Casimir inequalities for a spin-1 Heisenberg strip with three sites, one triangle and one square per cell

Each cell n ∈ ℤ has spins aₙ, bₙ and cₙ of length 1 (ħ = 1), and

H = Σₙ [aₙ·bₙ + aₙ·cₙ + bₙ·cₙ + aₙ·aₙ₊₁ + bₙ·bₙ₊₁].

Bound the ground-state energy per cell, e, in exact rationals by adding angular momenta.

Bounds are rounded outwards (lower ones down, upper ones up). The gap and percentages come from the printed bounds, and the one after “at most” is rounded up.

Averaged over n, let x = ⟨aₙ·bₙ⟩, y = ⟨aₙ·cₙ + bₙ·cₙ⟩/2 and z = ⟨aₙ·aₙ₊₁ + bₙ·bₙ₊₁⟩/2, so that e = x + 2y + 2z. A block here is two groups of spins, with one coupling inside each and one between them. The pairs in a group of total length A add up to [A(A + 1) − Σs(s + 1)]/2, and groups of lengths A ≥ B have a scalar product in [−B(A + 1), AB]. A block's lowest level, averaged over its images under the lattice's symmetries, is a linear inequality on the means, and a linear program combines these.

Single bonds give x ≥ −2, y ≥ −2 and z ≥ −2, so e ≥ −2 − 4 − 4 = −10.

Blocks of three spins:
- (a₁ + b₁ + c₁)² ≥ 0 puts its three pairs' sum at or above (0 − 3×2)/2, so x + 2y ≥ −3 (the last optimum had −6).
- a₂·(a₁ + a₃) ≥ −1×(2 + 1), so z ≥ −3/2 (was −2).
Then e = (x + 2y) + 2z ≥ −3 − 3 = −6. An optimal point is x = −1, y = −1, z = −3/2. Such blocks of four, five or six gain nothing in x, y and z alone.

Bring in the uncoupled p = ⟨aₙ·cₙ₊₁ + bₙ·cₙ₊₁ + cₙ·aₙ₊₁ + cₙ·bₙ₊₁⟩/4, q = ⟨aₙ·bₙ₊₁ + bₙ·aₙ₊₁⟩/2 and r = ⟨aₙ·aₙ₊₂ + bₙ·bₙ₊₂⟩/2, which must cancel in the end:
- With a₁ + b₂ + c₂ + a₃ of length 0, 1, 2, 3 or 4, 3 a₂·(a₁ + b₂ + c₂ + a₃) + a₁·b₂ + a₁·c₂ + a₁·a₃ + b₂·c₂ + b₂·a₃ + c₂·a₃ is at least −4, −9, −10, −10 or −9, so 3x + 4y + 6z + 2p + 2q + r ≥ −10.
- With b₁ + c₁ of length 0, 1 or 2, −a₂·(b₁ + c₁) + b₁·c₁ is at least 0 − 2 = −2, −1 − 1 = −2 or −2 + 1 = −1, so y − p − q ≥ −2.
- a₁·a₃ ≤ 1×1, so r ≤ 1.
Then e = (1/3)(3x + 4y + 6z + 2p + 2q + r) + (2/3)(y − p − q) − (1/3)r ≥ −10/3 − 4/3 − 1/3 = −5. An optimal point is x = 1/7, y = −9/7, z = −9/7, p = 11/14, q = −1/14, r = 1.

All two-group blocks of up to six among seven consecutive spins (ordered a₁, b₁, c₁, a₂, …), with 10 unknowns, stay at −5. The uncoupled p, q and r were picked with hindsight, by trying subsets of the means in this program's certificate.

From above, take products of blocks in which two groups at full length are coupled to their least total spin. The projection theorem gives the moments, and a bond between blocks has their product. Periods of 1, 2 and 3 cells were searched.
- Single spins, repeated every two cells: point a₁, b₁, c₂ up and c₁, a₂, b₂ down. Then x = 1, y = −1 and z = −1, so e ≤ −3.
- Pairs: nothing lower was found.
- Up to five spins, repeated every two cells: couple c₁ + a₂ (spin 2) with a₁ to total spin 1, pointing up, so that, for example, ⟨a₁·c₁⟩ = −3/2, ⟨cᶻ₁⟩ = 3/4 and ⟨aᶻ₁⟩ = −1/2; likewise c₂ + b₃ with b₂, pointing down. Then x = 3/8, y = (−2×9/16 − 2×3/2)/4 = −33/32 and z = (−2×3/2 − 2×3/8)/4 = −15/16, so e ≤ −57/16 = −3.5625.

Numerically, locally translation-invariant density matrices on 7 spins certify e ≥ −5.062 (0.8 s for the best cluster tried), and a matrix-product state of bond dimension 32 certifies e ≤ −4.475 (2 s). The gap between the rational bounds −5 and −57/16 is 1.44, about 32% of |e| ≈ 4.475. By the numerical bounds, the rational lower bound's own error is at most 37% of that gap.

The matrix-product state has x = −0.3729, y = −0.8727, z = −1.1787, p = 0.5027, q = 0.2802 and r = 0.7209 (uncertified). Its excess over −5, which includes its own error, is the sum of each inequality's slack times its multiplier:

inequality | slack | multiplier | product
3x + 4y + 6z + 2p + 2q + r ≥ −10 | 0.6050 | 1/3 | 0.2017
y − p − q ≥ −2 | 0.3444 | 2/3 | 0.2296
r ≤ 1 | 0.2791 | 1/3 | 0.0930

These products, from the rounded means, add up to 0.5243.